Free energy of a three-state model with exclusions on the square lattice

Each site of the infinite square lattice is in one of the states a, b, c. Nearest neighbours may not form the pairs aa, bb or cc, in either order. The states have activities (1, 3, 1). Bound κ = lim Z^(1/N), where Z sums these weights on a rectangle of N sites with free boundaries. The free energy per site is −kT ln κ.

Bounds are rounded outwards (lower ones down, upper ones up). Gaps and percentages come from the printed numbers.

Let λₙ and μₙ be the growth factors of Z per row on an open strip and on a cylinder, with rows of n sites. Building Z column by column instead uses a matrix S that is symmetric, because the weights are mirror symmetric. Rayleigh's principle for S, with half of a strip as trial vector, gives κ^(n−m) ≥ λₙ/λₘ for odd m < n, and tr Sⁿ gives κⁿ ≤ μₙ for even n (Calkin–Wilf).

Each growth factor is the top eigenvalue of a transfer matrix T. Rows equivalent under spatial symmetry or exchanging a with c form one class. Entry (i, j) sums the weights of all rows of class j that can follow one of class i. Rows that are forbidden, or that nothing can follow, are left out.

Strip of 1, on a, b: T = [1 3; 2 0], so λ₁ = 3.
Strip of 2, on ab, ac: T = [6 1; 6 1], so λ₂ = 7. Closing it changes nothing, so μ₂ = λ₂.
Strip of 3, on aba, abc, aca, acb, bab: T = [0 0 1 6 18; 0 0 0 6 18; 3 0 1 6 9; 3 3 1 3 0; 6 6 1 0 0] has the characteristic factor x² − 18x + 18, so λ₃ = 9 + 3√7 ≈ 16.937.
Cylinder of 3, on abc alone: μ₃ = 6.
Strip of 4, on abab, abac, abca, abcb, acab, acac, bacb: T = [18 3 3 18 3 1 0; 9 3 0 9 6 1 9; 9 0 3 9 3 0 9; 18 3 3 18 3 0 0; 9 6 3 9 3 1 0; 18 6 0 0 6 1 9; 0 6 6 0 0 1 0] has the characteristic factor x³ − 49x² + 315x − 486, so λ₄ ≈ 41.731.
Cylinder of 4, on abab, abac, abcb, acac: T = [18 6 18 1; 9 9 9 1; 18 6 18 0; 18 12 0 1] has the characteristic factor x³ − 49x² + 378x − 648, so μ₄ ≈ 39.943.
Cylinder of 6, on ababab, ababac, ababcb, abacac, abacbc, abcabc, abcacb, acacac: T = [54 27 162 9 0 0 27 1; 27 27 81 12 9 0 18 1; 54 27 162 3 0 0 27 0; 27 36 27 15 18 0 9 1; 0 18 0 12 18 0 18 1; 0 0 0 0 0 18 0 0; 27 18 81 3 9 0 27 0; 54 54 0 18 27 0 0 1] has the characteristic factor x⁴ − 316x³ + 18036x² − 270459x + 842724, so μ₆ ≈ 247.48.

Each eigenvalue lies between a Rayleigh quotient and the largest ratio (Tv)ᵢ/vᵢ of a positive vector (Collatz–Wielandt), and what follows uses those enclosures unrounded, or the exact values. The table takes the best m, and gives the least gap so far in ln κ over the estimated entropy, Δ ≈ 0.40 per site.
n | m | κ ≥ | κ ≤ | gap/Δ | time
2 | 1 | 2.3333 | 2.6458 | 31% | <0.01 s
3 | 1 | 2.3760 | – | 27% | <0.01 s
4 | 3 | 2.4638 | 2.5140 | 5.0% | <0.01 s
5 | 3 | 2.4748 | – | 3.9% | <0.01 s
6 | 5 | 2.4962 | 2.5057 | 0.95% | 0.01 s
7 | 5 | 2.4986 | – | 0.71% | <0.01 s
8 | 7 | 2.5031 | 2.5049 | 0.18% | 0.07 s
9 | 7 | 2.5035 | – | 0.14% | 0.05 s
10 | 9 | 2.50446 | 2.50480 | 0.034% | 0.9 s
11 | 9 | 2.50455 | – | 0.025% | 0.9 s
12 | 11 | 2.504724 | 2.504788 | 0.0064% | 8 s

Parity matters here: μ₃^(1/3) = 1.817 is below κ. In ln κ, the row n = 4 lies 4.1% of Δ below the best lower bound and 0.92% above the best upper one, whereas the naive λ₄^(1/4) = 2.542 lies 3.7% above the upper.

Altogether 0.918178 ≤ ln κ ≤ 0.918205. Averaging each interaction independently, like Pauling, gives κ ≈ 5 × (14/25)² = 1.5680, whose logarithm lies 117% of Δ below the lower bound.